Two unequal rooms joined by two doors

The hard box 0 < x < 8, 0 < y < 6 has a thin hard wall at x = 5, open for 0 < y < 3 and 4 < y < 5. Bound the lowest levels of the continuum −∇².

Bounds, including those on the lowest level's shift, are rounded outwards (lower ones down, upper ones up). Gaps, percentages and the shift come from the printed numbers.

Without the wall, the first levels are 25π²/576 = 0.4284 and 13π²/144 = 0.8910. With the doors shut, the first is 61π²/900 = 0.6689399. At energy E, the mode sin qy with q = mπ/6 has κ = √(q² − E), and with unit value at the wall and zero at both ends, its slope drops there by D = κ(coth 5κ + coth 3κ).

Weinstein's method lowers the levels by relaxing ψ = 0 on the wall to the single condition ∫gψ dy = 0. Take g = 12 on (3, 3.25), 5 on (3.25, 3.75), 7 on (3.75, 4), 4 on (5, 5.25) and 1 on (5.25, 6), so that G = ∫g sin qy dy = [12 cos(3q) − 7 cos(13q/4) + 2 cos(15q/4) − 7 cos(4q) + 4 cos(5q) − 3 cos(21q/4) − cos(6q)]/q. At E = 0.599:

m | κ | D | G | G²/D ≤
1 | 0.56995i | −1.977 | 7.555 | −28.87
2 | 0.7054 | 1.433 | −4.081 | 11.63
3 | 1.367 | 2.735 | −3.618 | 4.79
4 | 1.946 | 3.892 | 3.074 | 2.43
5 | 2.501 | 5.002 | 3.525 | 2.49
6 | 3.045 | 6.090 | −4.938 | 4.01
7 | 3.5825 | 7.165 | 0.110 | 0.01
8 | 4.1167 | 8.233 | 2.387 | 0.70
9 | 4.6484 | 9.297 | −0.327 | 0.02
10 | 5.178 | 10.36 | −0.411 | 0.02

The later terms add at most 2.59, for a total of at most −0.18. A negative total means that the constraint removes the one level below E, so λ₁ ≥ 0.599. From above, let ψ solve −∇²ψ = Eψ in each room. Across the doors it is piecewise linear, with 0 at the ends and 6 at 1.5, 5 at 2.5 and 2 at 4.5. Its transform is F = [5 sin(3q/2) + 9 sin(5q/2) − 10 sin(3q) − 4 sin(4q) + 8 sin(9q/2) − 4 sin(5q)]/q². At E = 0.611:

m | κ | D | F | F²D ≤
1 | 0.580383i | −2.4748 | 8.8330 | −193.0
2 | 0.6969 | 1.417 | 7.6856 | 83.7
3 | 1.3625 | 2.726 | 3.578 | 34.9
4 | 1.943 | 3.886 | −1.777 | 12.3
5 | 2.4986 | 4.997 | −2.247 | 25.3
6 | 3.043 | 6.086 | 1.216 | 9.0
7 | 3.581 | 7.162 | 0.125 | 0.2
8 | 4.115 | 8.230 | −0.444 | 1.7
9 | 4.647 | 9.294 | −0.143 | 0.2
10 | 5.177 | 10.35 | −0.198 | 0.5

The later terms add at most 21.8, for a total of at most −3.4. This has the sign of ∫|∇ψ|² − Eψ², so λ₁ ≤ 0.611. With several functions of each kind the sums become matrices, whose negative eigenvalues count the levels. The first row below starts afresh, with a constant g on each piece of wall and a single hat function in each door, and later rows subdivide these, most finely near the wall's tips.

functions g, ψ | λ₁ | λ₂ | λ₃ | λ₄ | λ₁'s gap/shift | time
2, 2 | 0.594 to 0.624 | 1.038 to 1.115 | 1.404 to 1.443 | 1.684 to 1.705 | 45% | 0.2 s
7, 6 | 0.5995 to 0.6067 | 1.053 to 1.071 | 1.426 to 1.438 | 1.689 to 1.695 | 11% | 0.1 s
14, 14 | 0.6017 to 0.6035 | 1.058 to 1.062 | 1.429 to 1.432 | 1.690 to 1.692 | 2.7% | 0.1 s
31, 32 | 0.60240 to 0.60255 | 1.059 to 1.060 | 1.430 to 1.431 | 1.691 to 1.692 | 0.23% | 0.5 s

The shift of λ₁ from the shut room is 0.06638 to 0.06654, and the table divides by the first. That is 28% of what removing the wall would give, with 67% of it open.